Raising a lower bound a few operators at a time: 7 electrons in 7 orbitals of the radical C=NS[NH]

The radical CH₃N₂S (SMILES C=NS[NH], with its heavy atoms numbered from the left). Bond lengths in Å: S–N4 1.55. We keep 7 electrons in 7 localized ROHF/cc-pVDZ orbitals of the doublet, and freeze the other 32. Filled in the mean field: 1 = σ(S–N4), 2 = sp(N4), 3 = π(S–N4). Half filled: 4 = π*(S–N4). Empty: 5 = σ*(S–N4), 6 = outer sp(N4), 7 = outer π(S–N4). Outer orbitals lie beyond the valence shells.

Let a_p and b_p remove an up and a down electron from orbital p, and E_pq = a_p†a_q + b_p†b_q. Then H = Σ h_pq E_pq + ½ Σ (pq|rs) (E_pq E_rs − δ_qr E_ps) is defined by these rounded integrals, with h_pq = h_qp and (pq|rs) = (qp|rs) = (rs|pq). Any others are set to zero. That can drop small repulsion integrals, apart from their mean field, which we add to h. With that and the rounding, this H is only a model of the active space. Energies are in millihartree.
h11 = −4044, h22 = −3470, h33 = −2758, h44 = −3024, h55 = −2766, h66 = −1990, h77 = −2084, h12 = −229, h15 = 391, h16 = −43, h25 = 109, h26 = 568, h34 = 460, h37 = 178, h47 = −557, h56 = 83
(11|11) = 753, (11|22) = 509, (11|33) = 451, (11|44) = 504, (11|55) = 600, (11|66) = 442, (11|77) = 482, (22|22) = 737, (22|33) = 336, (22|44) = 531, (22|55) = 467, (22|66) = 602, (22|77) = 501, (33|33) = 432, (33|44) = 373, (33|55) = 422, (33|66) = 309, (33|77) = 363, (44|44) = 523, (44|55) = 459, (44|66) = 458, (44|77) = 487, (55|55) = 542, (55|66) = 415, (55|77) = 444, (66|66) = 535, (66|77) = 445, (77|77) = 478
(12|12) = 32, (13|13) = 41, (14|14) = 30, (15|15) = 137, (16|16) = 12, (17|17) = 16, (23|23) = 13, (24|24) = 59, (25|25) = 31, (26|26) = 129, (27|27) = 25, (34|34) = 90, (35|35) = 26, (37|37) = 35, (45|45) = 24, (46|46) = 20, (47|47) = 111, (56|56) = 20, (57|57) = 24, (67|67) = 35
(11|12) = 18, (11|15) = −83, (11|16) = 31, (11|25) = −43, (11|26) = −104, (11|34) = −78, (11|37) = −28, (11|47) = 113, (11|56) = −25, (22|12) = 38, (22|15) = −135, (22|26) = −170, (22|34) = −134, (22|37) = −44, (22|47) = 158, (33|15) = 25, (33|25) = −25, (33|26) = −39, (33|34) = 21, (33|37) = −23, (33|47) = 20, (33|56) = −18, (44|12) = 18, (44|15) = −103, (44|26) = −121, (44|34) = −104, (44|37) = −48, (44|47) = 132, (44|56) = −12, (55|12) = 13, (55|15) = −58, (55|16) = 18, (55|25) = −29, (55|26) = −100, (55|34) = −44, (55|37) = −43, (55|47) = 95, (55|56) = −25, (66|12) = 22, (66|15) = −107, (66|26) = −121, (66|34) = −102, (66|37) = −36, (66|47) = 122, (77|12) = 18, (77|15) = −91, (77|26) = −113, (77|34) = −91, (77|37) = −39, (77|47) = 119
(12|15) = −20, (12|25) = −19, (12|26) = −12, (12|47) = 15, (12|56) = 15, (13|14) = −23, (13|24) = −20, (13|35) = 16, (13|45) = 22, (13|57) = 22, (13|67) = 12, (14|24) = 22, (14|27) = 12, (14|45) = −22, (14|57) = −21, (14|67) = −13, (15|26) = 66, (15|34) = 80, (15|37) = 22, (15|47) = −83, (17|35) = 13, (23|24) = −25, (23|67) = 18, (24|27) = 26, (24|45) = −15, (24|46) = −20, (24|57) = −19, (24|67) = −41, (26|34) = 49, (26|37) = 34, (26|47) = −89, (26|56) = 13, (27|46) = −21, (27|67) = −17, (34|47) = −72, (37|47) = −32, (45|57) = 18, (46|67) = 13, (57|67) = 12

E₀ is the lowest energy of this finite-basis H for 7 electrons with total spin 1/2. ⟨H⟩ is linear in the moments γ_pq = ⟨E_pq⟩ and Γ(pq|rs) = ⟨E_pq E_rs⟩ − δ_qr γ_ps, the spin-free one- and two-electron reduced density matrices (RDMs). As H is real, we can take the state to be real, with γ_pq = γ_qp and Γ(pq|rs) = Γ(rs|pq) = Γ(qp|sr). Minimizing ⟨H⟩ over all values of the moments that meet a chosen set of necessary conditions is a semidefinite program, and gives a lower bound (the variational 2-RDM method, or bootstrap).

Our operators are the excitations E_pq, the triplet excitations M_pq = √6 b_p†a_q, the singlet pairs S_pq = b_q a_p + b_p a_q, the triplet pairs T_pq = √6 a_q a_p, the hole pairs S† and T†, and c_p = √2 a_p and c†. The square roots only clear fractions. Averaging a state over all directions of its spin leaves γ and Γ unchanged, so we always do so, for trial states too. Then γ and Γ determine the averages of our operators' products. Normal ordering gives
⟨E_pq†E_rs⟩ = δ_pr γ_qs + Γ(qp|rs)
⟨M_pq†M_rs⟩ = 3δ_pr γ_qs − Γ(qp|rs) − 2Γ(qs|rp)
⟨S_pq†S_rs⟩ = Γ(pr|qs) + Γ(ps|qr)
⟨T_pq†T_rs⟩ = Γ(pr|qs) − Γ(ps|qr)
For holes, add 2δ_pq w_rs + 2δ_rs w_pq − δ_ps w_rq − δ_rq w_ps to each Γ(pq|rs), where w = δ − γ.

The N-representability conditions that we impose are:
- Sum rules, two for the number of electrons and one for the total spin: Σ γ_pp = 7, Σ_r Γ(pq|rr) = 6γ_pq and Σ Γ(pq|qp) = −12.
- Box bounds: 0 ≤ γ_pp ≤ 2, 0 ≤ Γ(pp|qq) ≤ 4, and any other γ is within ±1 and Γ within ±2.
- ⟨A†A⟩ ≥ 0 for each single operator A above.
- The square O†O has ⟨O†O⟩ ≥ 0 for every real combination O of the operators in a chosen basis, so that their moment matrix ⟨A†B⟩ is positive semidefinite. It has a block for each type of operator, and the constant 1 counts as type E. Complete blocks give the P (S, T), Q (S†, T†) and G (E, M) conditions.

This H is small enough to diagonalize, so we do that first. To make a trial state, we take the main kets of the exact lowest state, and optimize and round their amplitudes. This trial state, which we don't normalize, gives an upper bound. In its kets, pq creates the singlet pair a_p†b_q† + a_q†b_p†, pp creates a_p†b_p†, and a lone p creates a_p†.
ψ = 200|11 22 33 4⟩ + 19|11 22 44 3⟩ − 12|22 33 55 4⟩ + 11|15 22 44 3⟩ − 10|11 33 66 4⟩ + 6|15 22 33 7⟩ + 5|11 22 34 7⟩ − 5|11 22 47 3⟩ + 5|11 26 33 7⟩ + 5|11 26 44 3⟩ − 4|11 22 55 4⟩ − 4|11 33 55 4⟩ − 4|15 26 33 4⟩ − 4|22 33 45 1⟩ − 3|11 22 77 3⟩ − 3|11 22 77 4⟩ + 3|11 24 33 5⟩ − 3|11 25 44 3⟩ − 3|11 26 37 4⟩ + 3|11 33 44 7⟩ − 3|11 33 46 2⟩ − 2|11 33 67 2⟩ − 2|11 33 77 4⟩ + 2|13 22 57 4⟩ − |12 33 55 4⟩ + |15 26 47 3⟩ − |15 44 66 3⟩ + |22 47 55 3⟩ − |26 44 55 3⟩ + |27 33 44 1⟩
Its energy is U ≈ −14050.439, and its correlation energy, counted from its first ket, is 53. The orbitals hold 1.98, 1.99, 1.98, 1.01, 0.02, 0.01 and 0.01 electrons. By the gap we mean U minus the lower bound, and by a gain or loss a rise or fall of the lower bound. We also solve with complete blocks beforehand, and use that bound and E₀ to judge our progress and decide when to stop.

We start from 157 operators, and add 5 by a quick search that, after each solve, takes the candidate with the highest estimated gain per operator. That gives this basis:
Block E: all but E31, E32, E33, E35, E36, E43, E53, E63 and E73
Block M: all but M13, M23, M31, M32, M33, M34, M35, M36, M37, M43, M53, M63 and M73
Block S: all but S13, S23, S33, S34, S35, S36 and S37
Block S†: all but S13†, S23†, S34†, S35†, S36† and S37†
Block T: all but T13, T23, T34, T35, T36 and T37
Block T†: all but T13†, T23†, T34†, T35†, T36† and T37†
Block c: all but c3
Block c†: all but c3†
The bound is then −14359.

At each step we look for single operators or small groups that would rule out the current minimizer, and shortlist them, mainly by cheap estimates that use ψ. We try each candidate by solving again, and keep the one that raises the bound most per operator. Those that we show or work through are picked afterwards: the winner, and a sample that favours large gains and violations. Choices are made before rounding, and ties or very near ties are broken arbitrarily. Gains, losses and computed bounds follow from the rounded gaps, so a very small gain or loss shows as zero. Moments, matrix entries, weights and other diagnostics are each rounded from unrounded values, so they can disagree in the last digits, or show as zero when small. Numbers are computed in floating point unless they are called proved. Proved bounds are rounded outwards, and the windows between them come from the printed numbers, as do percentages. By the minimizer we mean the optimal moments, taken near their analytic centre if they aren't unique.

The dual solution is a certificate: it writes ⟨H⟩ as the bound plus nonnegative terms, such as weighted squares. A term's slack is its value in ψ, so the slacks add up to the gap and show where the bound, or ψ, falls short. In a tight certificate, an operator's square can therefore have a large weight only if the operator nearly annihilates ψ. A certificate's split into squares isn't unique, so squares that we quote in different places can come from different splits. In tables, O combines the new operators, and perhaps some already in the basis, so that its square has a negative average at the minimizer.

Step 1. The gap is 309. We try 26 candidates, and show 7.
Terms with most slack, taking at most one from each block: the square of E34 − 0.82 E22 − 0.67 E44 + 3.35 + … with weight 176 has 74; 32(2 + Γ(13|35)) has 63; 26(2 + Γ(17|53)) has 52.
add | O | ⟨O†O⟩ | in ψ | gain
E35 | E17 + E35 | −4.0 | 0.01 | 100
E53 | E17 + 0.8 E53 | −2.5 | 1.2 | 126
M13 | M13 − M75 | −7.9 | 0.10 | 52
M33 | M15 − 0.7 M33 | −4.3 | 0.06 | 64
S34 | S34 − S47 − 0.5 S44 | −2.1 | 1.0 | 35
S13† | S13† + 0.6 S57† | −1.8 | 0.67 | 50
T37 | T15 − T37 | −4.0 | 0.03 | 53
We keep E53, which moves an electron from π(S–N4) to σ*(S–N4). The new certificate has E53 in the square of E53 + 0.89 E13 + 0.72 E17 + 0.72 E71, with weight 18, and its cross terms with E53 supply all of the coefficient 32 of Γ(13|35) in ⟨H⟩.

If a square averages to −v at the minimizer, forcing it up to zero should raise the bound by about kv²/2, where k is its stiffness. A new operator often gains more than that, since it allows other squares too. One extra solve gives the stiffness of every square: 1/k = gᵀ(∇²Φ)⁻¹g, where g is the gradient of that average with respect to the independent moments, and Φ = −μ Σ log det is the interior-point solver's barrier, summed over the blocks and scalar inequalities, at the central path's point with μ = gap/200. These estimates can be a poor guide, so we leave them out at steps where box bounds account for much of the gap, and out of a step's table, or its set of worked examples, if that has an estimate far above the gap.

Step 2. The gap is 182.5. We try 24 candidates, and show 9.
Slack in each block or other part of the certificate, leaving out any that rounds to zero: single operators 9, E 160, M 2, S 2, S† 10.
Terms with most slack: the square of E34 − 0.78 E22 − 0.64 E44 + 3.17 + … with weight 185 has 70.
The minimizer has γ44 = 1.71 (1.01 in ψ) and Γ(34|44) = 0.75 (−0.09 in ψ; coefficient −208 in ⟨H⟩). For A = S34† and B = S44†,
⟨A†A⟩ = 2 − γ33 − γ44 + Γ(33|44) + Γ(34|43) = 0
⟨A†B⟩ = −2γ34 + 2Γ(34|44) = 0.77, ⟨B†B⟩ = 4 − 4γ44 + 2Γ(44|44) = 0.01
So O = A − B has ⟨O†O⟩ = −1.5, against 0.03 in ψ.
Adding S34† would give the enlarged matrix the lowest eigenvalue −1.3, whose eigenvector's square has stiffness 35, which suggests a gain of 30. It gains 31.8.
Other candidates:
add | lowest eigenvector of the enlarged matrix | eigenvalue −v | eigenvector's square in ψ | k | kv²/2 | gain
E35 | 0.7 E35 + 0.7 E17 + 0.08 E45 + 0.07 E53 + … | −1.6 | 0.01 | 100 | 128 | 40.0
E43 | 0.7 E43 + 0.4 E15 − 0.4 E47 − 0.3 E44 + … | −1.0 | 0.42 | 110 | 55 | 74.6
E73 | 0.6 E37 + 0.4 E26 − 0.3 E47 + 0.3 E73 + … | −0.13 | 0.21 | 470 | 4.0 | 20.5
M13 | 0.7 M13 − 0.7 M75 + 0.03 M71 − 0.03 M45 + … | −3.1 | 0.05 | 27 | 130 | 34.9
M31 | 0.8 M57 − 0.6 M31 − 0.2 M41 − 0.09 M17 + … | −2.4 | 0.24 | 27 | 78 | 34.3
S37 | 0.7 S15 + 0.7 S37 − 0.04 S11 + 0.03 S44 + … | −1.5 | 0.02 | 100 | 113 | 34.3
T37 | 0.7 T37 − 0.7 T15 + … | −1.6 | 0.02 | 87 | 111 | 35.4
T13† | 0.9 T13† − 0.5 T45† + 0.1 T24† + 0.05 T17† + … | −0.38 | 0.55 | 120 | 8.7 | 22.1
We keep E43, which moves an electron from π(S–N4) to π*(S–N4).

Step 3. The gap is 107.9. We try 24 candidates, and show 11.
Terms with most slack: the square of E53 + 0.91 E71 + 0.86 E17 + 0.36 E13 + … with weight 15 has 53.
(a) The minimizer has Γ(17|53) = −1.89 (0.00 in ψ; coefficient 26 in ⟨H⟩), γ55 = 0.03, γ77 = 0.02, Γ(17|71) = −0.01 and Γ(35|53) = −0.03. For O = E17 + E35,
⟨O†O⟩ = [γ77 + Γ(17|71)] + [γ55 + Γ(35|53)] + 2Γ(17|53) = 0.01 + 0.00 − 3.78 = −3.77, against 0.01 in ψ.
Adding E35 gains 51.8.
(b) The minimizer has Γ(11|55) = 0.02, Γ(13|57) = 0.00, Γ(15|51) = 0.01, Γ(33|77) = 0.02 and Γ(37|73) = 0.02. For O = T15 − T37,
⟨O†O⟩ = [Γ(11|55) − Γ(15|51)] + [Γ(33|77) − Γ(37|73)] − 2[Γ(13|57) − Γ(17|53)] = 0.01 + 0.00 − 3.78 = −3.77, against 0.03 in ψ.
Adding T37 gains 41.9.
(c) The minimizer has γ33 = 1.95, Γ(11|33) = 3.84, Γ(13|31) = −1.89, Γ(55|77) = 0.02 and Γ(57|75) = −0.01. For O = M13 − M75,
⟨O†O⟩ = [3γ33 − 2Γ(11|33) − Γ(13|31)] + [3γ55 − 2Γ(55|77) − Γ(57|75)] + 2[Γ(13|57) + 2Γ(17|53)] = 0.06 + 0.06 − 7.56 = −7.44, against 0.10 in ψ.
Adding M13 gains 43.6.
Gains from other candidates: E31 → 14.2; M31 → 46.8; M34 → 2.0; M35 → 48.0; S33 → 3.7; S37 → 40.4; S37† → 40.7; T37† → 39.8.
We keep E35, which moves an electron from σ*(S–N4) to π(S–N4). Since E35 takes an electron from the nearly empty σ*(S–N4), it nearly annihilates ψ, and its square averages to only 0.0043 there. The new certificate has E35 in the square of E35 + 0.11 E17 + 0.07 E13 − 0.07 E23 + …, with weight 115, and its cross terms with E35 supply 25 of the coefficient 26 of Γ(17|53) in ⟨H⟩.

Step 4. The gap is 56.1. We try 25 candidates, and show 12.
Terms with most slack: the square of E13 + 0.45 E23 − 0.26 E24 − 0.25 E42 + … with weight 122 has 14; the square of S33† + 0.47 S44† + 0.34 S11† + 0.22 S22† + … with weight 50 has 5.
(a) The minimizer has Γ(23|24) = 0.23 (0.00 in ψ; coefficient −50 in ⟨H⟩), γ22 = 1.94, γ44 = 1.08, Γ(22|33) = 3.77, Γ(22|44) = 2.08, Γ(23|32) = −1.89 and Γ(24|42) = −1.06. For O = M24 + M32,
⟨O†O⟩ = [3γ44 − 2Γ(22|44) − Γ(24|42)] + [3γ22 − 2Γ(22|33) − Γ(23|32)] − 6Γ(23|24) = 0.14 + 0.17 − 1.38 = −1.07, against 0.09 in ψ.
Adding M32 would give eigenvalue −0.62 and stiffness 23, so we expect 4.4. It gains 8.9.
(b) The minimizer has Γ(37|37) = −0.31 (−0.03 in ψ; coefficient 35 in ⟨H⟩) and Γ(26|37) = −0.22 (−0.06 in ψ; coefficient 68 in ⟨H⟩). For A = E37, B = E26, C = E62 and D = E73,
⟨A†A⟩ = γ77 + Γ(37|73) = 0.045
⟨A†B⟩ = Γ(26|73) = 0.028, ⟨B†B⟩ = γ66 + Γ(26|62) = 0.021
⟨A†C⟩ = Γ(26|37) = −0.22, ⟨B†C⟩ = Γ(26|26) = −0.13, ⟨C†C⟩ = γ22 + Γ(26|62) = 1.94
⟨A†D⟩ = Γ(37|37) = −0.31, ⟨B†D⟩ = Γ(26|37) = −0.22, ⟨C†D⟩ = Γ(26|73) = 0.03, ⟨D†D⟩ = γ33 + Γ(37|73) = 1.97
So O = A + 0.7B + 0.2C + 0.2D has ⟨O†O⟩ = −0.057, against 0.10 in ψ.
Adding E73 would give eigenvalue −0.071 and stiffness 2700, so we expect 6.8. It gains 14.6.
Gains from other candidates: E31 → 12.1; E32 → 9.3; M31 → 2.9; M37 → 7.8; S33 → 3.4; S37 → 0.2; S34† → 13.0; S35† → 1.3; T37 → 1.1; T13† → 0.7.
We keep E73, which moves an electron from π(S–N4) to outer π(S–N4).

Step 5. The gap is 41.5. We try 26 candidates, and show 9.
Slack by part: single operators 0.9, E 32.7, M 0.7, S 1.7, S† 4.0, T 1.1, T† 0.4.
Terms with most slack: the square of E13 + 0.44 E23 − 0.24 E24 − 0.23 E42 + … with weight 128 has 14.
(a) The minimizer has Γ(23|24) = 0.22 (0.00 in ψ; coefficient −50 in ⟨H⟩), γ22 = 1.95, γ33 = 1.97, γ44 = 1.05, Γ(22|22) = 1.92, Γ(33|44) = 2.03 and Γ(34|43) = −1.01. For O = S22† − S34†,
⟨O†O⟩ = [4 − 4γ22 + 2Γ(22|22)] + [2 − γ33 − γ44 + Γ(33|44) + Γ(34|43)] − 4Γ(23|24) = 0.04 + 0.00 − 0.88 = −0.84, against 0.025 in ψ.
Adding S34† would give eigenvalue −0.52 and stiffness 7.6, so we expect 1.0. It gains 10.6.
(b) The minimizer has Γ(15|15) = −0.17 (−0.12 in ψ; coefficient 137 in ⟨H⟩) and Γ(17|35) = −0.12 (−0.02 in ψ; coefficient 26 in ⟨H⟩). For A = M15, B = M47, C = M51 and D = M73,
⟨A†A⟩ = 3γ55 − 2Γ(11|55) − Γ(15|51) = 0.053
⟨A†B⟩ = −2Γ(14|75) − Γ(15|74) = 0.005, ⟨B†B⟩ = 3γ77 − 2Γ(44|77) − Γ(47|74) = 0.027
⟨A†C⟩ = −3Γ(15|15) = 0.501, ⟨B†C⟩ = −Γ(15|47) − 2Γ(17|45) = −0.01, ⟨C†C⟩ = 3γ11 − 2Γ(11|55) − Γ(15|51) = 5.83
⟨A†D⟩ = −Γ(15|37) − 2Γ(17|35) = 0.29, ⟨B†D⟩ = −3Γ(37|47) = −0.25, ⟨C†D⟩ = −2Γ(13|75) − Γ(15|73) = −0.02, ⟨D†D⟩ = 3γ33 − 2Γ(33|77) − Γ(37|73) = 5.86
So O = A − 0.6B − 0.1C − 0.07D has ⟨O†O⟩ = −0.020, against 0.035 in ψ.
Adding M73 would give eigenvalue −0.022 and stiffness 18, so we expect less than 0.1. It gains 0.5.
(c) The minimizer has Γ(13|35) = −0.17 (−0.02 in ψ; coefficient 32 in ⟨H⟩), γ11 = 1.96, γ15 = 0.01, γ55 = 0.04, Γ(13|31) = −1.91 and Γ(35|53) = −0.02. For O = E35 + 0.9 E31,
⟨O†O⟩ = [γ55 + Γ(35|53)] + 0.81[γ11 + Γ(13|31)] + 1.8[γ15 + Γ(13|35)] = 0.02 + 0.04 − 0.29 = −0.23, against 0.030 in ψ.
Adding E31 would give eigenvalue −0.22 and stiffness 460, so we expect 11. It gains 11.8.
Gains from other candidates: E32 → 7.9; M31 → 3.2; M32 → 7.3; M37 → 3.8; S33 → 1.0; T13† and T35† → 3.5.
We keep E31, which moves an electron from σ(S–N4) to π(S–N4). To see why E31 and E41 go together, note that E31|11 22 44 3⟩ = E41|11 22 33 4⟩. These kets have amplitudes 19 and 200 in ψ, so they cancel in E31 − 0.095 E41. Its square averages to 0.012 in ψ, against 0.020 for E31 alone. The new certificate has E31 in the square of E31 + 0.89 E57 − 0.84 E14 + 0.75 E45 + …, with weight 27, and its cross terms with E31 supply all of the coefficient −46 of Γ(13|14) in ⟨H⟩.

Step 6. The gap is 29.71. We try 26 candidates, and show 10.
(a) The minimizer has Γ(23|24) = 0.21 (0.00 in ψ; coefficient −50 in ⟨H⟩), γ22 = 1.96, γ33 = 1.95, γ44 = 1.06, Γ(22|22) = 1.93, Γ(33|44) = 2.02 and Γ(34|43) = −1.01. For O = S22† − S34†,
⟨O†O⟩ = [4 − 4γ22 + 2Γ(22|22)] + [2 − γ33 − γ44 + Γ(33|44) + Γ(34|43)] − 4Γ(23|24) = 0.02 + 0.00 − 0.84 = −0.82, against 0.025 in ψ.
Adding S34† would give eigenvalue −0.44 and stiffness 4.7, so we expect 0.45. It gains 7.97.
(b) The minimizer has Γ(37|73) = 0.014 (−0.007 in ψ; coefficient 35 in ⟨H⟩), Γ(37|74) = −0.012 (−0.003 in ψ; coefficient −64 in ⟨H⟩), Γ(33|77) = 0.014, Γ(34|77) = 0.000, Γ(44|77) = 0.007 and Γ(47|74) = 0.005. For O = T37 − 0.9 T47,
⟨O†O⟩ = [Γ(33|77) − Γ(37|73)] + 0.81[Γ(44|77) − Γ(47|74)] − 1.8[Γ(34|77) − Γ(37|74)] = 0.000 + 0.002 − 0.022 = −0.020, against 0.018 in ψ.
Adding T37 would give eigenvalue −0.012 and stiffness 5.6, so we expect less than 0.01. It gains 0.44.
Gains from other candidates: E32 → 7.28; M32 → 6.29; M35 → 0.31; M37 → 2.80; M73 → 0.91; S13 → 1.16; S33 → 1.28; T23† and T35† → 0.23.
We keep S34†, which puts a singlet pair into π(S–N4) and π*(S–N4). Note that S34†|11 22 34 7⟩ = 2 S47†|11 22 33 4⟩ and S34†|11 22 47 3⟩ = −S47†|11 22 33 4⟩. In ψ, |11 22 34 7⟩, |11 22 47 3⟩ and |11 22 33 4⟩ have amplitudes 5, −5 and 200, so they cancel in S34† − 0.075 S47†. Its square averages to 0.0013 in ψ, against 0.0070 for S34† alone. The new certificate has S34† in the square of S34† + 0.27 S33† − 0.2 S22† − 0.14 S47† + …, with weight 64, and its cross terms with S34† supply all of the coefficient −50 of Γ(23|24) in ⟨H⟩.

Step 7. The gap is 21.74. We try 27 candidates, and show 12.
Slack by part: single operators 1.3, E 13.3, M 1.9, S 1.2, S† 3.0, T 0.7, T† 0.3.
(a) The minimizer has Γ(14|35) = −0.03 (0.05 in ψ; coefficient 0 in ⟨H⟩) and Γ(11|33) = 3.896 (3.926 in ψ). For A = S13† and B = S45†,
⟨A†A⟩ = 2 − γ11 − γ33 + Γ(11|33) + Γ(13|31) = 0
⟨A†B⟩ = Γ(14|35) + Γ(15|34) = −0.17, ⟨B†B⟩ = 2 − γ44 − γ55 + Γ(44|55) + Γ(45|54) = 0.97
So O = A + 0.2B has ⟨O†O⟩ = −0.029, against 0.022 in ψ.
Adding S13† would give eigenvalue −0.047 and stiffness 480, so we expect 0.53. It gains 1.56.
(b) The minimizer has Γ(17|35) = −0.10 (−0.02 in ψ; coefficient 26 in ⟨H⟩) and Γ(34|47) = 0.12 (0.07 in ψ; coefficient −144 in ⟨H⟩). For A = M37, B = M15, C = M44 and D = M51,
⟨A†A⟩ = 3γ77 − 2Γ(33|77) − Γ(37|73) = 0.015
⟨A†B⟩ = −2Γ(13|75) − Γ(15|73) = −0.011, ⟨B†B⟩ = 3γ55 − 2Γ(11|55) − Γ(15|51) = 0.036
⟨A†C⟩ = −2Γ(34|47) − Γ(37|44) = −0.22, ⟨B†C⟩ = −2Γ(14|45) − Γ(15|44) = −0.11, ⟨C†C⟩ = 3γ44 − 3Γ(44|44) = 2.92
⟨A†D⟩ = −Γ(15|37) − 2Γ(17|35) = 0.25, ⟨B†D⟩ = −3Γ(15|15) = 0.41, ⟨C†D⟩ = −2Γ(14|45) − Γ(15|44) = −0.11, ⟨D†D⟩ = 3γ11 − 2Γ(11|55) − Γ(15|51) = 5.87
So O = A + 0.8B + 0.1C − 0.1D has ⟨O†O⟩ = −0.067, against 0.019 in ψ.
Adding M37 would give eigenvalue −0.073 and stiffness 3.1, so we expect 0.01. It gains 2.03.
(c) The minimizer has Γ(23|27) = −0.029 (−0.001 in ψ; coefficient 0 in ⟨H⟩), γ22 = 1.974, γ77 = 0.013, Γ(22|33) = 3.896, Γ(22|77) = 0.014, Γ(23|32) = −1.96 and Γ(27|72) = −0.008. For O = M27 − 0.7 M32,
⟨O†O⟩ = [3γ77 − 2Γ(22|77) − Γ(27|72)] + 0.49[3γ22 − 2Γ(22|33) − Γ(23|32)] + 4.2Γ(23|27) = 0.019 + 0.044 − 0.122 = −0.059, against 0.032 in ψ.
Adding M32 would give eigenvalue −0.085 and stiffness 2.5, so we expect 0.01. It gains 0.25.
Gains from other candidates: M13 → 0.09; M23 → 0.21; M33 → 1.65; M34 → 1.67; M43 → 0.97; S13 → 1.24; S35† → 1.00; S37† → 0.24; T34 → 0.31.
We keep M37, which moves an electron from outer π(S–N4) to π(S–N4) and flips its spin. Note that M37|11 22 34 7⟩ = −M44|11 22 33 4⟩ and M37|11 22 47 3⟩ = M44|11 22 33 4⟩. In ψ, |11 22 34 7⟩, |11 22 47 3⟩ and |11 22 33 4⟩ have amplitudes 5, −5 and 200, so they cancel in M37 + 0.05 M44. Its square averages to 0.0025 in ψ, against 0.010 for M37 alone. The new certificate has M37 in the square of M37 + 0.96 M15 + 0.51 M26 + 0.12 M44 + …, with weight 28.

Step 8. The gap is 19.71. We try 25 candidates, and show 11.
(a) The minimizer has Γ(23|46) = 0.024 (−0.003 in ψ; coefficient 0 in ⟨H⟩) and Γ(23|45) = 0.032 (0.002 in ψ; coefficient 0 in ⟨H⟩). For A = M34, B = M26 and C = M25,
⟨A†A⟩ = 3γ44 − 2Γ(33|44) − Γ(34|43) = 0.06
⟨A†B⟩ = −2Γ(23|46) − Γ(26|43) = −0.064, ⟨B†B⟩ = 3γ66 − 2Γ(22|66) − Γ(26|62) = 0.04
⟨A†C⟩ = −2Γ(23|45) − Γ(25|43) = −0.059, ⟨B†C⟩ = 3γ56 − 2Γ(22|56) − Γ(25|62) = −0.003, ⟨C†C⟩ = 3γ55 − 2Γ(22|55) − Γ(25|52) = 0.03
So O = A + 0.9B + 0.8C has ⟨O†O⟩ = −0.10, against 0.059 in ψ.
Adding M34 would give eigenvalue −0.078 and stiffness 2.9, so we expect 0.01. It gains 1.77.
(b) The minimizer has γ44 = 1.025 (1.013 in ψ) and γ55 = 0.027 (0.020 in ψ). For A = T34† and B = T15†,
⟨A†A⟩ = 6 − 3γ33 − 3γ44 + Γ(33|44) − Γ(34|43) = 0
⟨A†B⟩ = Γ(13|54) − Γ(14|53) = −0.0069, ⟨B†B⟩ = 6 − 3γ11 − 3γ55 + Γ(11|55) − Γ(15|51) = 0.003
So O = A + 0.8B has ⟨O†O⟩ = −0.0091, against 0.0077 in ψ.
Adding T34† would give eigenvalue −0.011 and stiffness 1700, so we expect 0.10. It gains 0.33.
(c) The minimizer has Γ(15|74) = −0.023 (−0.014 in ψ; coefficient −166 in ⟨H⟩) and Γ(11|44) = 2.014 (2.003 in ψ). For A = M57, B = M14 and C = M53,
⟨A†A⟩ = 3γ77 − 2Γ(55|77) − Γ(57|75) = 0.026
⟨A†B⟩ = −Γ(14|75) − 2Γ(15|74) = 0.0358, ⟨B†B⟩ = 3γ44 − 2Γ(11|44) − Γ(14|41) = 0.057
⟨A†C⟩ = 3γ37 − Γ(35|57) − 2Γ(37|55) = −0.06, ⟨B†C⟩ = −Γ(14|35) − 2Γ(15|34) = 0.30, ⟨C†C⟩ = 3γ33 − 2Γ(33|55) − Γ(35|53) = 5.84
So O = A − 0.8B + 0.05C has ⟨O†O⟩ = −0.010, against 0.015 in ψ.
Adding M53 would give eigenvalue −0.012 and stiffness 1500, so we expect 0.11. It gains 0.54.
Gains from other candidates: M32 → 0.18; M33 → 0.95; M35 → 0.53; S13 → 0.69; S33 → 0.96; S13† → 0.79; S37† → 0.36; T23† and T35† → 0.02.
We keep M34, which moves an electron from π*(S–N4) to π(S–N4) and flips its spin. Since M34 puts an electron into the nearly full π(S–N4), it nearly annihilates ψ, and its square averages to only 0.055 there. The new certificate has M34 in the square of M15 + 0.78 M34 − 0.77 M47 − 0.55 M11 + …, with weight 30.

Step 9. The gap is 17.94. We try 25 candidates, and show 12.
Terms with most slack: the square of E26 − 0.88 E47 + 0.84 E15 + 1.81 + … with weight 188 has 2.8; the square of S33† + 0.87 S22† + 0.63 S11† + 0.45 S44† + … with weight 33 has 1.0.
(a) The minimizer has Γ(14|41) = −1.017 (−1.002 in ψ; coefficient 30 in ⟨H⟩) and γ44 = 1.026 (1.013 in ψ). For A = S14† and B = S35†,
⟨A†A⟩ = 2 − γ11 − γ44 + Γ(11|44) + Γ(14|41) = 0.0030
⟨A†B⟩ = Γ(13|45) + Γ(15|43) = 0.0137, ⟨B†B⟩ = 2 − γ33 − γ55 + Γ(33|55) + Γ(35|53) = 0.030
So O = A − 0.4B has ⟨O†O⟩ = −0.0032, against 0.0031 in ψ.
Adding S35† would give eigenvalue −0.0039 and stiffness 4900, so we expect 0.04. It gains 0.10.
(b) The minimizer has Γ(27|36) = 0.12 (0.03 in ψ; coefficient 0 in ⟨H⟩) and Γ(37|37) = −0.13 (−0.03 in ψ; coefficient 35 in ⟨H⟩). For A = M37, B = M26, C = M62 and D = M73,
⟨A†A⟩ = 3γ77 − 2Γ(33|77) − Γ(37|73) = 0.033
⟨A†B⟩ = −2Γ(23|76) − Γ(26|73) = −0.001, ⟨B†B⟩ = 3γ66 − 2Γ(22|66) − Γ(26|62) = 0.037
⟨A†C⟩ = −Γ(26|37) − 2Γ(27|36) = −0.17, ⟨B†C⟩ = −3Γ(26|26) = 0.38, ⟨C†C⟩ = 3γ22 − 2Γ(22|66) − Γ(26|62) = 5.91
⟨A†D⟩ = −3Γ(37|37) = 0.39, ⟨B†D⟩ = −Γ(26|37) − 2Γ(27|36) = −0.17, ⟨C†D⟩ = −2Γ(23|76) − Γ(26|73) = 0.00, ⟨D†D⟩ = 3γ33 − 2Γ(33|77) − Γ(37|73) = 5.89
So O = A − 0.9B + 0.1C − 0.1D has ⟨O†O⟩ = −0.028, against 0.067 in ψ.
Adding M73 would give eigenvalue −0.030 and stiffness 860, so we expect 0.39. It gains 1.10.
(c) The minimizer has γ44 = 1.026 (1.013 in ψ) and γ55 = 0.027 (0.020 in ψ). For A = T34† and B = T15†,
⟨A†A⟩ = 6 − 3γ33 − 3γ44 + Γ(33|44) − Γ(34|43) = 0
⟨A†B⟩ = Γ(13|54) − Γ(14|53) = −0.0064, ⟨B†B⟩ = 6 − 3γ11 − 3γ55 + Γ(11|55) − Γ(15|51) = 0.002
So O = A + 0.8B has ⟨O†O⟩ = −0.0090, against 0.0077 in ψ.
Adding T34† would give eigenvalue −0.0092 and stiffness 1900, so we expect 0.08. It gains 0.21.
Gains from other candidates: M31, M35 and M53 → 1.42; M33 → 0.99; M35 → 0.65; M53 → 0.49; S13 → 0.23; S33 → 1.04; S13† → 0.64; S37† → 0.06; T36 → 0.13.
We keep M73, which moves an electron from π(S–N4) to outer π(S–N4) and flips its spin.

Step 10. The gap is 16.84. We try 26 candidates, and show 7.
The off-diagonal moments that lower the minimizer's energy most, relative to ψ, are γ34 = −0.106 (−0.092 in ψ; coefficient 920 in ⟨H⟩), γ37 = −0.019 (0.000 in ψ; coefficient 356 in ⟨H⟩), Γ(22|47) = −0.023 (−0.008 in ψ; coefficient 316 in ⟨H⟩) and Γ(34|47) = 0.106 (0.075 in ψ; coefficient −144 in ⟨H⟩).
add | eigenvector | −v | in ψ | k | kv²/2 | gain
M33 | 0.6 M33 + 0.4 M26 − 0.4 M15 + 0.4 M47 + … | −0.033 | 0.023 | 0.047 | <0.01 | 0.84
M43 | 0.6 M15 − 0.6 M47 − 0.5 M37 − 0.07 M43 + … | −0.013 | 0.017 | 1700 | 0.14 | 0.45
S33 | 0.7 S55 − 0.5 S66 + 0.5 S77 + 0.09 S33 + … | −0.032 | 0.021 | 1100 | 0.56 | 0.91
S13† | 0.9 S13† − 0.4 S14† + 0.1 S45† + 0.07 S24† + … | −0.022 | 0.0063 | 1300 | 0.31 | 0.49
S35† | 0.8 S14† − 0.4 S35† − 0.3 S24† − 0.2 S17† + … | −0.0049 | 0.0041 | 3800 | 0.05 | 0.10
S36† | 0.6 S24† − 0.6 S36† + 0.3 S27† + 0.3 S14† + … | −0.0058 | 0.0039 | 2500 | 0.04 | 0.12
T34† | 0.8 T34† + 0.5 T15† − 0.3 T12† + 0.2 T26† + … | −0.010 | 0.0041 | 1800 | 0.09 | 0.22
We keep S33, which takes a singlet pair from π(S–N4). The new certificate has S33 in the square of S55 + 0.6 S77 − 0.37 S66 + 0.08 S33 + …, with weight 32, and its cross terms with S33 supply 10 of the coefficient 26 of Γ(35|35) in ⟨H⟩.

Step 11. The gap is 15.93. We try 25 candidates, and show 9.
add | eigenvector | −v | in ψ | k | kv²/2 | gain
E63 | 0.8 E27 − 0.5 E46 + 0.3 E24 − 0.07 E63 + … | −0.0091 | 0.010 | 1600 | 0.07 | 0.38
M33 | 0.5 M33 + 0.4 M26 − 0.4 M15 + 0.4 M47 + … | −0.029 | 0.020 | 0.047 | <0.01 | 0.69
M35 | 0.8 M35 − 0.5 M45 − 0.2 M17 + 0.1 M75 + … | −0.031 | 0.012 | 24 | 0.01 | 0.50
S34 | 0.8 S66 − 0.3 S47 − 0.3 S55 + 0.2 S34 + … | −0.030 | 0.020 | 170 | 0.08 | 0.21
S35 | 0.6 S45 + 0.5 S17 + 0.5 S35 − 0.3 S46 + … | −0.0077 | 0.0071 | 2900 | 0.09 | 0.22
S13† | 0.9 S13† − 0.5 S14† + 0.1 S45† + 0.06 S17† + … | −0.022 | 0.0060 | 1200 | 0.29 | 0.40
S13†, S23† | 0.7 S13† − 0.5 S23† − 0.4 S14† + 0.1 S45† + … | −0.034 | 0.0066 | 690 | 0.40 | 0.79
S37† | 0.7 S22† + 0.6 S37† − 0.2 S34† + 0.1 S26† + … | −0.023 | 0.0051 | 1.0 | <0.01 | 0.02
T36 | 0.7 T27 − 0.5 T46 + 0.3 T36 + 0.2 T57 + … | −0.0040 | 0.0062 | 6500 | 0.05 | 0.14
We keep M33, which flips the spin in π(S–N4). The new certificate has M33 in the square of M15 − 0.98 M47 − 0.54 M33 + 0.27 M11 + …, with weight 27, and its cross terms with M33 supply 16 of the coefficient 41 of Γ(13|31) in ⟨H⟩.

Step 12. The gap is 15.24. We try 28 candidates, and show 7.
Slack by part: single operators 0.1, E 7.8, M 3.7, S 1.1, S† 1.7, T 0.5, T† 0.3.
(a) The minimizer has Γ(36|46) = −0.08 (0.00 in ψ; coefficient 0 in ⟨H⟩) and Γ(27|36) = 0.10 (0.03 in ψ; coefficient 0 in ⟨H⟩). For A = E46, B = E27, C = E42 and D = E63,
⟨A†A⟩ = γ66 + Γ(46|64) = 0.0055
⟨A†B⟩ = Γ(27|64) = −0.0006, ⟨B†B⟩ = γ77 + Γ(27|72) = 0.0057
⟨A†C⟩ = γ26 + Γ(24|46) = 0.057, ⟨B†C⟩ = Γ(24|27) = −0.029, ⟨C†C⟩ = γ22 + Γ(24|42) = 0.97
⟨A†D⟩ = Γ(36|46) = −0.079, ⟨B†D⟩ = Γ(27|36) = 0.095, ⟨C†D⟩ = Γ(24|63) = 0.00, ⟨D†D⟩ = γ33 + Γ(36|63) = 1.95
So O = A − 0.9B − 0.1C + 0.1D has ⟨O†O⟩ = −0.0091, against 0.024 in ψ.
Adding E63 would give eigenvalue −0.010 and stiffness 760, so we expect 0.04. It gains 0.42.
(b) The minimizer has Γ(34|55) = −0.017 (−0.001 in ψ; coefficient −88 in ⟨H⟩) and Γ(44|55) = 0.037 (0.025 in ψ). For A = M35, B = M45 and C = M41,
⟨A†A⟩ = 3γ55 − 2Γ(33|55) − Γ(35|53) = 0.026
⟨A†B⟩ = −2Γ(34|55) − Γ(35|54) = 0.030, ⟨B†B⟩ = 3γ55 − 2Γ(44|55) − Γ(45|54) = 0.019
⟨A†C⟩ = −Γ(14|35) − 2Γ(15|34) = 0.21, ⟨B†C⟩ = 3γ15 − Γ(14|45) − 2Γ(15|44) = −0.04, ⟨C†C⟩ = 3γ11 − 2Γ(11|44) − Γ(14|41) = 2.91
So O = A − 0.9B − 0.1C has ⟨O†O⟩ = −0.033, against 0.027 in ψ.
Adding M35 would give eigenvalue −0.026 and stiffness 480, so we expect 0.16. It gains 0.42.
Gains from other candidates: E36 → 0.37; M32 → 0.03; M53 → 0.16; S13† → 0.21; T23†, T35† and T36† → 0.06.
We keep E63, which moves an electron from π(S–N4) to outer sp(N4). Note that E27|11 26 37 4⟩ = −E63|11 22 33 4⟩. These kets have amplitudes −3 and 200 in ψ, so they cancel in E27 − 0.015 E63. Its square averages to 0.00083 in ψ, against 0.0013 for E27 alone.

Step 13. The gap is 14.82. We try 24 candidates, and show 7.
add | eigenvector | −v | in ψ | k | kv²/2 | gain
E32 | 0.6 E32 + 0.5 E46 + 0.3 E35 − 0.3 E31 + … | −0.013 | 0.0081 | 1600 | 0.14 | 0.56
E36 | 0.7 E36 + 0.7 E27 − 0.03 E17 + … | −1.8 | <0.01 | 0.26 | 0.42 | 0.31
M32 | 0.7 M67 − 0.7 M32 + 0.03 M42 + … | −3.5 | 0.03 | 0.065 | 0.40 | 0.21
M36 | 0.7 M27 − 0.7 M36 + 0.03 M64 − 0.03 M17 + … | −1.8 | <0.01 | 0.26 | 0.42 | 0.20
S37 | 0.7 S37 + 0.7 S26 − 0.03 S16 + … | −1.8 | 0.01 | 0.26 | 0.42 | 0.23
T36 | 0.8 T27 − 0.5 T46 + 0.3 T36 + 0.2 T57 + … | −0.0040 | 0.0061 | 6800 | 0.05 | 0.16
T37† | 0.7 T26† − 0.7 T37† + 0.05 T47† + … | −1.7 | 0.02 | 0.26 | 0.38 | 0.19
We keep E32, which moves an electron from sp(N4) to π(S–N4). Note that E32|11 22 44 3⟩ = E42|11 22 33 4⟩. These kets have amplitudes 19 and 200 in ψ, so they cancel in E32 − 0.095 E42. Its square averages to 0.013 in ψ, against 0.021 for E32 alone. The new certificate has E32 in the square of E32 + 0.91 E46 + 0.64 E76 − 0.52 E31 + …, with weight 32.

Step 14. The gap is 14.26. We try 24 candidates, and show 7.
add | eigenvector | −v | in ψ | k | kv²/2 | gain
E36 | 0.7 E36 + 0.7 E27 − 0.08 E17 + … | −1.7 | <0.01 | 0.31 | 0.45 | 0.35
M23 | 0.7 M76 − 0.7 M23 + … | −3.3 | 0.03 | 0.077 | 0.42 | 0.25
M35 | 0.7 M35 + 0.6 M67 − 0.3 M45 + 0.09 M75 + … | −0.074 | 0.013 | 3.4 | 0.01 | 0.45
M36 | 0.7 M36 − 0.7 M27 + 0.08 M17 − 0.03 M64 + … | −1.7 | <0.01 | 0.31 | 0.45 | 0.24
S37 | 0.7 S37 + 0.7 S26 − 0.08 S16 + … | −1.7 | 0.01 | 0.31 | 0.45 | 0.26
S13† | 0.8 S13† − 0.5 S14† + 0.1 S24† + 0.1 S17† + … | −0.018 | 0.0052 | 1300 | 0.21 | 0.30
T37 | 0.7 T37 − 0.7 T26 + 0.08 T16 + … | −1.7 | 0.01 | 0.31 | 0.45 | 0.26
We keep M35, which moves an electron from σ*(S–N4) to π(S–N4) and flips its spin. The new certificate has M35 in the square of M17 − 0.73 M35 + 0.7 M45 + 0.37 M14 + …, with weight 18, and its cross terms with M35 supply 20 of the coefficient 44 of Γ(13|54) in ⟨H⟩.

Step 15. The gap is 13.81. We try 24 candidates, and show 8.
add | eigenvector | −v | in ψ | k | kv²/2 | gain
E36 | 0.7 E36 + 0.7 E27 − 0.09 E17 + … | −1.7 | <0.01 | 0.30 | 0.43 | 0.34
M13 | 0.7 M76 + 0.7 M13 + … | −0.42 | 0.035 | 0.062 | 0.01 | 0.04
M23 | 0.7 M76 − 0.7 M23 + … | −3.4 | 0.03 | 0.074 | 0.43 | 0.23
M32 | 0.7 M67 − 0.7 M32 + 0.03 M42 + … | −3.4 | 0.03 | 0.074 | 0.43 | 0.37
M36 | 0.7 M36 − 0.7 M27 + 0.09 M17 − 0.03 M64 + … | −1.7 | <0.01 | 0.30 | 0.43 | 0.22
S37 | 0.7 S37 + 0.7 S26 − 0.09 S16 + … | −1.7 | 0.01 | 0.30 | 0.43 | 0.27
T37 | 0.7 T37 − 0.7 T26 + 0.09 T16 + … | −1.7 | 0.01 | 0.30 | 0.43 | 0.23
T37† | 0.7 T26† − 0.7 T37† − 0.09 T16† + 0.04 T47† + … | −1.7 | 0.02 | 0.30 | 0.43 | 0.22
We keep M32, which moves an electron from sp(N4) to π(S–N4) and flips its spin. The new certificate has M32 in the square of M27 − 0.64 M46 − 0.5 M32 − 0.45 M35 + …, with weight 17, and its cross terms with M32 supply −15 of the coefficient −50 of Γ(25|33) in ⟨H⟩.

Step 16. The gap is 13.44. We try 24 candidates, and show 6.
Terms with most slack: the square of E26 + 0.87 E15 − 0.84 E47 + 1.66 + … with weight 237 has 1.9; the square of M15 + 0.98 M55 + 0.87 M77 + 0.79 M11 + … with weight 24 has 1.0.
Gains from some candidates: M13 → 0.03; M31 → 0.19; M36 → 0.02; M53 → 0.19; S34 → 0.07; S37† → 0.04.
A larger group can help where its members can't. So when progress is slow, we may also add many of a block's operators at once, and repeatedly drop those that the certificate needs least. Of the groups along the way that are small enough for one step (never over 14) and keep over 15% of the gain that the pruning starts with, we take the one that gains most per operator. Blocks that are hardly violated or lack fewer than four operators are left out. A dash means that the operators added gain too little to be worth pruning, or that pruning left no such group.
block | lowest eigenvalue if complete | missing operators | gain from all | group left by pruning | its gain | per operator
M | −0.14 | 7 | 0.72 | M31, M53 | 0.46 | 0.23
S | −0.082 | 6 | 0.26 | – | – | –
S† | −0.049 | 5 | 0.69 | S13†, S23†, S35† | 0.43 | 0.14
T | −0.046 | 6 | 0.28 | – | – | –
T† | −0.023 | 6 | 0.04 | – | – | –
We keep M31 and M53.

With 17 operators added, the bound is −14063.42 and the gap is 12.98. We stop here, because little is left to gain in this way.

To judge what completing one block would gain, we can add up kv²/2 over the negative eigenvectors that it would have at the last minimizer:
block | lowest eigenvalue | Σ kv²/2 | gain
E | −0.018 | 0.01 | 0.18
M | −0.039 | 0.03 | 0.26
S | −0.038 | 0.07 | 0.20
S† | −0.0071 | 0.12 | 0.53
T | −0.0051 | 0.11 | 0.25
T† | −0.0036 | 0.02 | 0.05
Completing every block, which gives all of P, Q and G, would leave a gap of 11.32. Adding the T1 and T2 conditions as well, ⟨O†O + OO†⟩ ≥ 0 for every cubic O, would leave 3.68.

The sum-of-squares certificate for the conditions that we chose, rounded to rational numbers and verified in exact arithmetic, proves E₀ ≥ −14063.42. These are some of its main squares:
weight | operator | slack
484 | E26 − 0.29 E47 − 0.24 E22 + 0.89 + … | 1.1
391 | E15 − 0.37 E47 − 0.24 E22 + 0.74 + … | 0.8
165 | E57 − 0.67 E14 + 0.41 E45 + 0.35 E13 + … | 0.7
103 | E47 − 0.7 E34 − 0.34 E37 − 0.73 + … | 0.5
78 | S22† + 0.37 S12† + 0.26 S11† − 0.17 S34† + … | 0.5
44 | M15 − 0.66 M47 + 0.47 M55 + 0.46 M37 + … | 0.7

With the trial state, we have proved −14063.42 ≤ E₀ ≤ −14050.43, a window of 12.99, or 25% of ψ's correlation energy. Our earlier diagonalization gave E₀ ≈ −14052.10, so the lower bound is off by 11.32 and the upper by 1.67.